Which occupied and virtual blocks of T1 and T2 matter: 8 electrons in 7 orbitals of the triplet [CH]C=NC with its H5–C1–C2–N dihedral at 150°

The triplet C₃H₅N (SMILES [CH]C=NC, with its heavy atoms numbered from the left), turned about its C1–C2 bond so that the dihedral H5–C1–C2–N is 150° (from 180°). Bond lengths in Å: C1–C2 1.35; C2–N 1.30. We keep 8 electrons in 7 localized ROHF/6-31G orbitals of the triplet, and freeze the other 22. Filled in the mean field: 1 = σ(C1–C2), 2 = sp(N), 3 = π(C2–N). Half filled: 4 = sp(C1), 5 = p(C1) − p(N). Empty: 6 = π*(C2–N), 7 = σ*(C1–C2).

H = Σ h_pq E_pq + ½ Σ (pq|rs)(E_pq E_rs − δ_qr E_ps), where E_pq = a_p†a_q + b_p†b_q, and a and b annihilate up and down electrons. Our bounds are for this finite model, defined by these rounded integrals, with h_pq = h_qp, (pq|rs) = (qp|rs) = (rs|pq) and all others zero. Repulsion integrals under 12 were replaced by their mean field. All energies are in millihartree.
h11 = −3885, h22 = −3137, h33 = −3097, h44 = −2792, h55 = −2786, h66 = −2821, h77 = −2592, h12 = −18, h13 = 3, h14 = −11, h15 = 16, h17 = 37, h24 = 5, h27 = 15, h34 = 5, h35 = −28, h36 = 4, h45 = 14, h46 = 2, h47 = −115, h56 = −92, h57 = 23, h67 = 8
(11|11) = 752, (11|22) = 273, (11|33) = 400, (11|44) = 481, (11|55) = 460, (11|66) = 439, (11|77) = 677, (22|22) = 752, (22|33) = 435, (22|44) = 219, (22|55) = 274, (22|66) = 437, (22|77) = 276, (33|33) = 457, (33|44) = 277, (33|55) = 316, (33|66) = 465, (33|77) = 399, (44|44) = 599, (44|55) = 456, (44|66) = 307, (44|77) = 478, (55|55) = 471, (55|66) = 343, (55|77) = 452, (66|66) = 497, (66|77) = 446, (77|77) = 664
(13|13) = 28, (14|14) = 41, (15|15) = 42, (16|16) = 20, (17|17) = 143, (23|23) = 29, (25|25) = 12, (26|26) = 32, (35|35) = 62, (36|36) = 126, (37|37) = 15, (45|45) = 33, (47|47) = 33, (56|56) = 73, (57|57) = 25, (67|67) = 27
(11|12) = −13, (11|14) = −28, (11|27) = −18, (11|35) = 76, (11|36) = 92, (11|47) = 27, (11|56) = −50, (11|57) = −12, (22|17) = −32, (22|27) = 35, (22|35) = −106, (22|36) = −124, (22|47) = 17, (22|56) = 111, (33|17) = −58, (33|35) = −46, (33|47) = 24, (33|56) = 58, (44|14) = 39, (44|17) = 93, (44|27) = −13, (44|35) = 78, (44|36) = 16, (44|56) = −93, (55|15) = −15, (55|17) = 74, (55|35) = 60, (55|56) = −72, (66|14) = −16, (66|17) = −64, (66|35) = −33, (66|36) = 20, (66|47) = 24, (66|56) = 49, (77|14) = −27, (77|27) = −19, (77|35) = 66, (77|36) = 91, (77|47) = 17, (77|56) = −52
(13|15) = 26, (13|16) = 15, (13|67) = −25, (14|17) = 21, (14|36) = −17, (14|47) = 19, (15|45) = 15, (15|57) = 25, (15|67) = −21, (16|37) = −16, (16|67) = −16, (17|35) = 30, (17|36) = −48, (17|47) = −24, (17|56) = −50, (23|25) = −18, (23|26) = −29, (25|26) = 19, (27|36) = −13, (35|36) = 48, (35|56) = −61, (36|47) = 12, (36|56) = −33, (37|67) = 13, (45|46) = −14, (47|56) = 12

We want the energy E of the lowest triplet to within 3, using only some blocks of the three-index conditions. A block takes each factor from one class of the mean field's orbitals: occupied (o), {1,2,3}; singly occupied (s), {4,5}; virtual (v), {6,7}. The variational 2-RDM (two-electron reduced density matrix) lower bound, or bootstrap, is a semidefinite program. Its unknowns are the one- and two-body moments (expectation values), and it minimizes ⟨H⟩ under conditions that the true state meets. The moments that it finds, the minimizer, need not be those of any state. They can be taken real, and averaged over spin rotations. For an open shell, averaging over rotations makes the program smaller but the bound weaker. We start with the sum rules ⟨N⟩ = 8, ⟨E_pq N⟩ = 8⟨E_pq⟩ and ⟨S²⟩ = 2, and with ⟨O†O⟩ ≥ 0 for every O that removes two electrons (the P condition), adds two (Q) or moves one (G). At each step we try further conditions, shortlist them, and from that list keep the cheapest that meets the target, or else the cheapest that gains at least half as much as the best. A new block can be a matrix of its own, or share one with other blocks, which adds the entries between them. If it joins the last matrix that we kept, we count only the rise in cost.

For orbital 1, say, α1 = a1†a1, β1 = b1†b1, α1′ = 1 − α1, n1 = E11, m1 = 2 − n1, S1 is its spin, and z1 and d1 project on zero and double occupation. A configuration lists the number of electrons in each orbital. The upper bound comes from a truncated configuration-interaction (CI) trial state, here CISD (up to two electrons moved from 2221100), at −15277.22. Its main configurations, with their weights rounded down, are 2221100 90.4%, 2211110 4.0%, 2201120 2.0%, 2211200 1.4%, 2201210 0.46%, 2221010 0.35%. We build several such states with the help of full CI, which is affordable here, and pick one with a small error. Full CI also guides the search, by showing how much is left to gain. Numbers are computed in floating point unless they are called proved. Proved bounds are rounded outwards. Unproved energies and gains can be off by 1 in their last digit, as we round them so that they add up. Working uses the printed numbers, an expectation value given without working uses the unrounded moments, and a 0 may be a small number rounded.

Step 1. P, Q and G give −15292.29, which leaves a gap of 15.07. We show a few of the moments, rounded, in units of 10⁻³. We mostly pick ones that differ a lot from the trial state's, or that a test below depends on.
moment | meaning | trial state | minimizer
d6 | π*(C2–N) doubly occupied | 23 | 39
m3n6 | holes in π(C2–N) times electrons in π*(C2–N) | 138 | 175
S3·S4 | spin correlation of π(C2–N) and sp(C1) | 9 | 22
S4·S6 | spin correlation of sp(C1) and π*(C2–N) | 6 | 17
S5·S6 | spin correlation of orbital 5 and π*(C2–N) | −22 | −26
E71 | an electron from σ(C1–C2) to σ*(C1–C2) | −4 | −5
E63² | a pair from π(C2–N) to π*(C2–N) | −274 | −320
Against the trial state, the minimizer changes the terms of H that move no electrons by +18.7. Among the others, it saves most on moving a pair from π(C2–N) to π*(C2–N) (−5.8), then an electron from σ(C1–C2) to σ*(C1–C2) (−5.3), then a pair from σ(C1–C2) to σ*(C1–C2) (−4.8).

To find the numbered tests, we scan thousands of simple three-index inequalities at the minimizer, and pick a few that it breaks, favouring short ones with a large estimated gain.

Erdahl's T1 condition is ⟨O†O + OO†⟩ ≥ 0 for any sum O of products of three annihilators. The three-body terms cancel.
(1) This tests the spins and occupations of π(C2–N), orbital 5 and π*(C2–N) with the T1 operators u = a3a5b6, v = a3b5a6 and w = b3a5a6, writing (u,v) for ⟨u†v + vu†⟩.
(u,u) = ⟨α3α5β6 + α3′α5′β6′⟩ = ⟨α3′ − α3′α5 − α3′β6 + α5β6⟩ = 61 − 44 − 46 + 34 = 5
(v,v) = ⟨α3β5α6 + α3′β5′α6′⟩ = ⟨α3′ − α3′β5 − α3′α6 + β5α6⟩ = 61 − 30 − 42 + 34 = 23
(w,w) = ⟨β3α5α6 + β3′α5′α6′⟩ = ⟨β3′ − β3′α5 − β3′α6 + α5α6⟩ = 61 − 30 − 46 + 17 = 2
(u,v) = ⟨−a5†b6†b5a6⟩ = −17
(u,w) = ⟨−a3†b6†b3a6⟩ = 4
(v,w) = ⟨−a3†b5†b3a5⟩ = −14
For O = u + v + w, (O,O) = 5 + 23 + 2 + 2(−17) + 2(4) + 2(−14) = −24, which is impossible. The trial state gives 3.8.

T2 is like T1, but for products of a creator followed by two annihilators.
(2) This tests the spins and occupations of π(C2–N), sp(C1) and π*(C2–N) with the T2 operators u = a4†a3a6, v = b4†b3a6 and w = b4†a3b6.
(u,u) = ⟨α3α4′α6 + α3′α4α6′⟩ = ⟨α6 + α3′α4 − α3′α6 − α4α6⟩ = 53 + 23 − 42 − 33 = 1
(v,v) = ⟨β3β4′α6 + β3′β4α6′⟩ = ⟨α6 + β3′β4 − β3′α6 − β4α6⟩ = 53 + 23 − 46 − 22 = 8
(w,w) = ⟨α3β4′β6 + α3′β4β6′⟩ = ⟨β6 + α3′β4 − α3′β6 − β4β6⟩ = 53 + 38 − 46 − 33 = 12
(u,v) = ⟨a3†b4†b3a4⟩ = −15
(u,w) = ⟨a4†b6†b4a6⟩ = −11
(v,w) = ⟨−a3†b6†b3a6⟩ = 4
For O = 3u + 2v + w, (O,O) = 9(1) + 4(8) + 12 + 12(−15) + 6(−11) + 4(4) = −177, which is impossible. The trial state gives 145.

A condition's cost is its number of Lagrange multipliers: one for an equation or inequality, and r(r + 1)/2 for each spin block with r rows, which makes 3724 for P, Q and G. Its least eigenvalue is that of its matrix at the current minimizer, in the moments' units, with a row for each distinct product of operators. Its gain is the rise in the bound when we add it and solve again.
condition | cost | least eigenvalue | gain
T1 on ooo | 37 | 915 | 0.00
T1 on oos | 192 | 446 | 0.00
T1 on oov | 192 | −1.9 | 0.14
T1 on oss | 84 | −0.20 | 0.01
T1 on osv | 378 | −11 | 1.58
T1 on ovv | 84 | −2.1 | 0.16
T1 on sss | 3 | 0.37 | 0.00
T1 on ssv | 39 | 1.2 | 0.00
T1 on svv | 39 | 453 | 0.00
T1 on vvv | 3 | 932 | 0.00
T2 on o†oo | 423 | −0.83 | 0.03
T2 on o†os | 837 | −8.6 | 0.14
T2 on o†ov | 837 | −2.2 | 0.30
T2 on o†ss | 84 | 1.0 | 0.00
T2 on o†sv | 378 | 446 | 0.00
T2 on o†vv | 84 | 921 | 0.00
T2 on s†oo | 192 | 447 | 0.00
T2 on s†os | 378 | 5.4 | 0.00
T2 on s†ov | 378 | −12 | 0.60
T2 on s†ss | 39 | 1.4 | 0.00
T2 on s†sv | 172 | 3.1 | 0.00
T2 on s†vv | 39 | 455 | 0.00
T2 on v†oo | 192 | 915 | 0.00
T2 on v†os | 378 | 446 | 0.00
T2 on v†ov | 378 | −2.0 | 0.22
T2 on v†ss | 39 | −0.51 | 0.01
T2 on v†sv | 172 | −8.6 | 0.13
T2 on v†vv | 39 | 0.51 | 0.00
We keep T1 on osv, and the gap falls to 13.49.

Step 2. The unit is now 10⁻⁴.
moment | meaning | trial state | minimizer
d6 | π*(C2–N) doubly occupied | 226 | 347
z3 | π(C2–N) empty | 254 | 368
m1n7 | holes in σ(C1–C2) times electrons in σ*(C1–C2) | 167 | 323
E63² | a pair from π(C2–N) to π*(C2–N) | −2739 | −3225
E41E74 | electrons from σ(C1–C2) to sp(C1) and from sp(C1) to σ*(C1–C2) | −386 | −793

(3) This tests the amplitude for moving an electron from σ(C1–C2) to σ*(C1–C2) with the T2 operators u = a4†a1a7, v = b4†a1b1 and w = b4†a7b7.
(u,u) = ⟨α1α4′α7 + α1′α4α7′⟩ = ⟨α7 + α1′α4 − α1′α7 − α4α7⟩ = 92 + 51 − 89 − 48 = 6
(v,v) = ⟨α1β1β4′ + α1′β1′β4⟩ = ⟨1 − α1′ − β1′ − β4 + α1′β1′ + α1′β4 + β1′β4⟩ = 10000 − 93 − 93 − 5019 + 73 + 51 + 51 = 4970
(w,w) = ⟨β4′α7β7 + β4α7′β7′⟩ = ⟨β4 − β4α7 − β4β7 + α7β7⟩ = 5019 − 51 − 48 + 68 = 4988
(u,v) = ⟨a7†b4†b1a4⟩ = −272
(u,w) = ⟨−a4†b7†b4a1⟩ = 272
(v,w) = ⟨a7†b7†b1a1⟩ = −652
For O = 20u + v − w, (O,O) = 400(6) + 4970 + 4988 + 40(−272) − 40(272) − 2(−652) = −8098, which is impossible. The trial state gives 6165.

(4) This tests the amplitude for moving an electron from σ(C1–C2) to σ*(C1–C2) with the T1 operators u = a1b4a7, v = a1b1a4 and w = a4a7b7.
(u,u) = ⟨α1β4α7 + α1′β4′α7′⟩ = ⟨α1′ − α1′β4 − α1′α7 + β4α7⟩ = 93 − 51 − 89 + 51 = 4
(v,v) = ⟨α1β1α4 + α1′β1′α4′⟩ = ⟨α4 + α1′β1′ − α1′α4 − β1′α4⟩ = 5019 + 73 − 51 − 51 = 4990
(w,w) = ⟨α4α7β7 + α4′α7′β7′⟩ = ⟨1 − α4 − α7 − β7 + α4α7 + α4β7 + α7β7⟩ = 10000 − 5019 − 92 − 92 + 48 + 51 + 68 = 4964
(u,v) = ⟨a7†b4†b1a4⟩ = −272
(u,w) = ⟨−a4†b7†b4a1⟩ = 272
(v,w) = ⟨a7†b7†b1a1⟩ = −652
For O = 20u + v − w, (O,O) = 400(4) + 4990 + 4964 + 40(−272) − 40(272) − 2(−652) = −8902, which is impossible. The trial state gives 4558.

From here on we list a block on its own only if its least eigenvalue is negative, and among the six lowest for single blocks. We try only a few shared matrices: up to five that add a block to the last matrix that we kept and, from step 3, up to two that pair new blocks of the other type, T1 or T2. Where there are more to choose from, we compare their least eigenvalues, and favour low ones. We solve with 32 conditions, and list 11.
condition | cost | least eigenvalue | gain
T1 on oov | 192 | −16 | 0.20
T1 on ovv | 84 | −9.8 | 0.09
T2 on o†oo | 423 | −9.5 | 0.03
T2 on o†os | 837 | −7.6 | 0.01
T2 on o†ov | 837 | −21 | 0.31
T2 on v†ov | 378 | −20 | 0.35
T1 on osv and oos in one matrix | 696 | −33 | 0.72
T1 on osv and oov in one matrix | 696 | −26 | 0.65
T1 on osv and ovv in one matrix | 408 | −27 | 0.71
T1 on osv and ssv in one matrix | 255 | −20 | 0.21
T1 on osv and svv in one matrix | 255 | −36 | 0.72
We keep T1 on osv and svv in one matrix, and the gap falls to 12.77.

Step 3.
moment | meaning | trial state | minimizer
d6 | π*(C2–N) doubly occupied | 226 | 338
d7 | σ*(C1–C2) doubly occupied | 28 | 62
m1n6 | holes in σ(C1–C2) times electrons in π*(C2–N) | 38 | 201
m3n6 | holes in π(C2–N) times electrons in π*(C2–N) | 1378 | 1680
E63² | a pair from π(C2–N) to π*(C2–N) | −2739 | −3180

(5) This tests the amplitude for moving two electrons from σ(C1–C2) and σ*(C1–C2) to orbital 5 and π*(C2–N) with the T1 operators u = a1a3a7, v = a1a6a7 and w = a3a5a6.
(u,u) = ⟨α1α3α7 + α1′α3′α7′⟩ = ⟨α7 + α1′α3′ − α1′α7 − α3′α7⟩ = 85 + 32 − 81 − 41 = −5, which is already impossible
(v,v) = ⟨α1α6α7 + α1′α6′α7′⟩ = ⟨α1′ − α1′α6 − α1′α7 + α6α7⟩ = 90 − 49 − 81 + 33 = −7, which is already impossible
(w,w) = ⟨α3α5α6 + α3′α5′α6′⟩ = ⟨α3′ − α3′α5 − α3′α6 + α5α6⟩ = 615 − 411 − 401 + 199 = 2
(u,v) = ⟨−a6†a3α1′ + a6†a3α7⟩ = −(−2) + (−2) = 0
(u,w) = ⟨−a5†a6†a7a1⟩ = −9
(v,w) = ⟨−a1†a7†a5a3⟩ = 8
For O = u − v + w, (O,O) = −5 + (−7) + 2 − 2(0) + 2(−9) − 2(8) = −44, which is impossible. The trial state gives 27.7.

(6) This tests the amplitude for moving two electrons from σ(C1–C2) and π*(C2–N) to π(C2–N) and σ*(C1–C2) with the T2 operators u = b7†a1a7 and v = b6†a3a7.
(u,u) = ⟨α1α7β7′ + α1′α7′β7⟩ = ⟨α7 − α1′α7 + α1′β7 − α7β7⟩ = 85 − 81 + 64 − 62 = 6
(v,v) = ⟨α3β6′α7 + α3′β6α7′⟩ = ⟨α7 + α3′β6 − α3′α7 − β6α7⟩ = 85 + 438 − 41 − 63 = 419
(u,v) = ⟨−a3†b7†b6a1⟩ = −93
For O = 5u + v, (O,O) = 25(6) + 419 + 10(−93) = −361, which is impossible. The trial state gives 317.

We solve with 33 conditions, and list 13.
condition | cost | least eigenvalue | gain
T1 on oov | 192 | −14 | 0.17
T1 on ovv | 84 | −6.9 | 0.03
T2 on o†oo | 423 | −7.1 | 0.02
T2 on o†ov | 837 | −12 | 0.10
T2 on v†ov | 378 | −20 | 0.23
T2 on v†vv | 39 | −6.9 | 0.02
T1 on osv, svv and oos in one matrix | 852 | −64 | 1.31
T1 on osv, svv and oov in one matrix | 852 | −41 | 1.05
T1 on osv, svv and oss in one matrix | 510 | −25 | 0.27
T1 on osv, svv and ovv in one matrix | 510 | −27 | 0.64
T1 on osv, svv and ssv in one matrix | 323 | −49 | 0.57
T2 on o†oo and v†ov in one matrix | 1557 | −27 | 0.60
T2 on s†ov and v†ov in one matrix | 1476 | −26 | 0.41
We keep T1 on osv, svv and oos in one matrix, and the gap falls to 11.46.

Step 4.
moment | meaning | trial state | minimizer
m1n6 | holes in σ(C1–C2) times electrons in π*(C2–N) | 38 | 217
m1n7 | holes in σ(C1–C2) times electrons in σ*(C1–C2) | 167 | 272
S4·S6 | spin correlation of sp(C1) and π*(C2–N) | 56 | 118
E71² | a pair from σ(C1–C2) to σ*(C1–C2) | −980 | −1214
E15E75 | electrons from orbital 5 to σ(C1–C2) and from orbital 5 to σ*(C1–C2) | −2 | −26
Against the trial state, the minimizer changes the terms of H that move no electrons by +17.1. Among the others, it saves most on moving a pair from σ(C1–C2) to σ*(C1–C2) (−3.3), then an electron from σ(C1–C2) to σ*(C1–C2) (−3.1), then a pair from π(C2–N) to π*(C2–N) (−2.9).

(7) This tests the amplitude for moving two electrons from orbital 5 to σ(C1–C2) and σ*(C1–C2) with the T2 operators u = b5†a1a7 and v = b7†a5a7.
(u,u) = ⟨α1β5′α7 + α1′β5α7′⟩ = ⟨α7 + α1′β5 − α1′α7 − β5α7⟩ = 81 + 38 − 77 − 47 = −5, which is already impossible
(v,v) = ⟨α5α7β7′ + α5′α7′β7⟩ = ⟨β7 + α5α7 − α5β7 − α7β7⟩ = 81 + 35 − 47 − 60 = 9
(u,v) = ⟨−a1†b7†b5a5⟩ = 13
For O = 2u − v, (O,O) = 4(−5) + 9 − 4(13) = −63, which is impossible. The trial state gives 55.

We solve with 32 conditions, and list 13.
condition | cost | least eigenvalue | gain
T1 on oov | 192 | −16 | 0.11
T1 on ovv | 84 | −7.9 | 0.03
T2 on o†oo | 423 | −8.1 | 0.01
T2 on o†os | 837 | −8.5 | 0.01
T2 on o†ov | 837 | −13 | 0.08
T2 on v†ov | 378 | −18 | 0.21
T1 on osv, svv, oos and oov in one matrix | 1212 | −35 | 0.97
T1 on osv, svv, oos and oss in one matrix | 744 | −48 | 0.52
T1 on osv, svv, oos and ovv in one matrix | 744 | −30 | 0.53
T1 on osv, svv, oos and sss in one matrix | 103 | −19 | 0.10
T1 on osv, svv, oos and ssv in one matrix | 479 | −60 | 0.54
T2 on o†os and s†ss in one matrix | 1200 | −61 | 0.19
T2 on o†vv and v†ov in one matrix | 786 | −26 | 0.29
We keep T1 on osv, svv, oos and ssv in one matrix, and the gap falls to 10.92.

Step 5.
moment | meaning | trial state | minimizer
d7 | σ*(C1–C2) doubly occupied | 28 | 60
n6 | electrons in π*(C2–N) | 982 | 1120
m1n6 | holes in σ(C1–C2) times electrons in π*(C2–N) | 38 | 200
E71² | a pair from σ(C1–C2) to σ*(C1–C2) | −980 | −1218
E31E76 | electrons from σ(C1–C2) to π(C2–N) and from π*(C2–N) to σ*(C1–C2) | 220 | 311

(8) This tests the amplitude for moving two electrons from σ(C1–C2) and π*(C2–N) to π(C2–N) and σ*(C1–C2) with the T2 operators u = b7†a1a7, v = b7†a4a7 and w = b6†a3a7.
(u,u) = ⟨α1α7β7′ + α1′α7′β7⟩ = ⟨α7 − α1′α7 + α1′β7 − α7β7⟩ = 79 − 76 + 58 − 60 = 1
(v,v) = ⟨α4α7β7′ + α4′α7′β7⟩ = ⟨β7 + α4α7 − α4β7 − α7β7⟩ = 79 + 45 − 54 − 60 = 10
(w,w) = ⟨α3β6′α7 + α3′β6α7′⟩ = ⟨α7 + α3′β6 − α3′α7 − β6α7⟩ = 79 + 421 − 38 − 47 = 415
(u,v) = ⟨a4†a1α7 − a4†a1β7⟩ = 10 − 2 = 8
(u,w) = ⟨−a3†b7†b6a1⟩ = −82
(v,w) = ⟨−a4†b6†b7a3⟩ = −1
For O = 6u − 2v + w, (O,O) = 36(1) + 4(10) + 415 − 24(8) + 12(−82) − 4(−1) = −681, which is impossible. The trial state gives 471.

We solve with 31 conditions, and list 13.
condition | cost | least eigenvalue | gain
T1 on oov | 192 | −14 | 0.12
T1 on ovv | 84 | −11 | 0.04
T2 on o†oo | 423 | −7.3 | 0.02
T2 on o†os | 837 | −7.8 | 0.02
T2 on o†ov | 837 | −13 | 0.08
T2 on v†ov | 378 | −16 | 0.20
T1 on osv, svv, oos, ssv and ooo in one matrix | 523 | −10 | 0.12
T1 on osv, svv, oos, ssv and oov in one matrix | 1368 | −26 | 0.80
T1 on osv, svv, oos, ssv and oss in one matrix | 846 | −81 | 1.14
T1 on osv, svv, oos, ssv and ovv in one matrix | 846 | −30 | 0.54
T1 on osv, svv, oos, ssv and sss in one matrix | 119 | −31 | 0.20
T2 on o†vv and v†ov in one matrix | 786 | −22 | 0.29
T2 on o†ov and v†vv in one matrix | 1200 | −21 | 0.36
We keep T1 on osv, svv, oos, ssv and oss in one matrix, and the gap falls to 9.78.

Step 6.
moment | meaning | trial state | minimizer
m2 | holes in sp(N) | 20 | 93
m1n6 | holes in σ(C1–C2) times electrons in π*(C2–N) | 38 | 192
m1n7 | holes in σ(C1–C2) times electrons in σ*(C1–C2) | 167 | 261
E71² | a pair from σ(C1–C2) to σ*(C1–C2) | −980 | −1221
E74E35 | electrons from sp(C1) to σ*(C1–C2) and from orbital 5 to π(C2–N) | −32 | −163

(9) This tests the amplitude for moving two electrons from sp(C1) and orbital 5 to π(C2–N) and σ*(C1–C2) with the T2 operators u = b5†a1a7, v = b1†a1a5 and w = b3†a1a4.
(u,u) = ⟨α1β5′α7 + α1′β5α7′⟩ = ⟨α7 + α1′β5 − α1′α7 − β5α7⟩ = 79 + 44 − 75 − 50 = −2, which is already impossible
(v,v) = ⟨α1β1′α5 + α1′β1α5′⟩ = ⟨α1′ − α1′β1′ − α1′α5 + β1′α5⟩ = 86 − 50 − 48 + 44 = 32
(w,w) = ⟨α1β3′α4 + α1′β3α4′⟩ = ⟨α1′ − α1′β3′ − α1′α4 + β3′α4⟩ = 86 − 36 − 53 + 345 = 342
(u,v) = ⟨−a7†b1†b5a5⟩ = 10
(u,w) = ⟨−a7†b3†b5a4⟩ = 39
(v,w) = ⟨−a5†b3†b1a4⟩ = −1
For O = 9u − 2v − w, (O,O) = 81(−2) + 4(32) + 342 − 36(10) − 18(39) + 4(−1) = −758, which is impossible. The trial state gives 879.

We solve with 30 conditions, and list 13.
condition | cost | least eigenvalue | gain
T1 on oov | 192 | −21 | 0.30
T1 on ovv | 84 | −15 | 0.05
T2 on o†oo | 423 | −6.2 | 0.01
T2 on o†ov | 837 | −16 | 0.15
T2 on s†ov | 378 | −2.8 | 0.03
T2 on v†ov | 378 | −16 | 0.20
T1 on osv, svv, oos, ssv, oss and ooo in one matrix | 622 | −10 | 0.18
T1 on osv, svv, oos, ssv, oss and oov in one matrix | 1602 | −36 | 1.20
T1 on osv, svv, oos, ssv, oss and ovv in one matrix | 999 | −34 | 0.82
T1 on osv, svv, oos, ssv, oss and sss in one matrix | 143 | −33 | 0.55
T1 on osv, svv, oos, ssv, oss and vvv in one matrix | 143 | −2.2 | 0.05
T2 on o†oo and v†ov in one matrix | 1557 | −24 | 0.49
T2 on o†ov and v†vv in one matrix | 1200 | −23 | 0.37
The last addition has raised the gain of T1 on oov from 0.12 to 0.30. We keep T1 on osv, svv, oos, ssv, oss and ovv in one matrix, and the gap falls to 8.96.

Step 7.
moment | meaning | trial state | minimizer
m2 | holes in sp(N) | 20 | 80
m1n7 | holes in σ(C1–C2) times electrons in σ*(C1–C2) | 167 | 257
m3n7 | holes in π(C2–N) times electrons in σ*(C1–C2) | 31 | 148
E71 | an electron from σ(C1–C2) to σ*(C1–C2) | −37 | −41
E71² | a pair from σ(C1–C2) to σ*(C1–C2) | −980 | −1210
Against the trial state, the minimizer changes the terms of H that move no electrons by +14.5. Among the others, it saves most on moving a pair from σ(C1–C2) to σ*(C1–C2) (−3.3), then an electron from σ(C1–C2) to σ*(C1–C2) (−2.8), then a pair from π(C2–N) to π*(C2–N) (−2.3).

(10) This tests the amplitude for moving two electrons from σ(C1–C2) and π*(C2–N) to π(C2–N) and σ*(C1–C2) with the T1 operators u = a1b3a7, v = a1a3b7 and w = a1b1a6.
(u,u) = ⟨α1β3α7 + α1′β3′α7′⟩ = ⟨α7 + α1′β3′ − α1′α7 − β3′α7⟩ = 77 + 31 − 73 − 43 = −8, which is already impossible
(v,v) = ⟨α1α3β7 + α1′α3′β7′⟩ = ⟨β7 + α1′α3′ − α1′β7 − α3′β7⟩ = 77 + 25 − 55 − 43 = 4
(w,w) = ⟨α1β1α6 + α1′β1′α6′⟩ = ⟨α6 + α1′β1′ − α1′α6 − β1′α6⟩ = 549 + 46 − 34 − 36 = 525
(u,v) = ⟨−a3†b7†b3a7⟩ = 12
(u,w) = ⟨a7†b3†b1a6⟩ = 74
(v,w) = ⟨−a3†b7†b1a6⟩ = −6
For O = 7u − 3v − w, (O,O) = 49(−8) + 9(4) + 525 − 42(12) − 14(74) + 6(−6) = −1407, which is impossible. The trial state gives 384.

We solve with 28 conditions, and list 12.
condition | cost | least eigenvalue | gain
T1 on oov | 192 | −31 | 0.89
T2 on o†oo | 423 | −4.2 | 0.00
T2 on o†os | 837 | −2.8 | 0.00
T2 on o†ov | 837 | −4.1 | 0.00
T2 on s†ov | 378 | −1.9 | 0.01
T2 on v†ov | 378 | −21 | 0.32
T1 on osv, svv, oos, ssv, oss, ovv and ooo in one matrix | 721 | −19 | 0.46
T1 on osv, svv, oos, ssv, oss, ovv and oov in one matrix | 1836 | −41 | 2.22
T1 on osv, svv, oos, ssv, oss, ovv and sss in one matrix | 167 | −22 | 0.37
T1 on osv, svv, oos, ssv, oss, ovv and vvv in one matrix | 167 | −4.0 | 0.07
T2 on o†oo and v†ov in one matrix | 1557 | −29 | 0.53
T2 on o†vv and v†ov in one matrix | 786 | −25 | 0.45
The last addition has raised the gain of T1 on oov from 0.30 to 0.89. We keep T1 on osv, svv, oos, ssv, oss, ovv and oov in one matrix, and the gap falls to 6.74.

We stop here, at our limit of seven steps.

T2′ extends T2 by letting each of its two squares add its own single annihilators, on any of the same orbitals, to O.
These seven additions cost 5645, and fall short of the target. For comparison, P, Q and G would leave 5.78 with all of T1 at a cost of 6958, or 2.28 with all of T2′ at a cost of 74781.

For the member of the multiplet with Sz = S, which S₊ annihilates, instead of the average over rotations, P, Q and G alone would cost 10675 and leave an energy gap of 4.73.

For the conditions that we kept, the Lagrange multipliers write H as a constant plus terms with nonnegative expectation values (a sum-of-squares certificate, too long to print). Rounding them and the trial state, checking in exact arithmetic and rounding the result outwards proves −15283.97 ≤ E ≤ −15277.22.
Evaluating the certificate in the trial state shows where the remaining gap is, rounded so as to add up: 0.10 in P, 0.56 in Q, 3.55 in G and 2.53 in T1 on osv, svv, oos, ssv, oss, ovv and oov in one matrix. Full CI gives −15278.96, so 1.74 of the gap is the trial state's own error.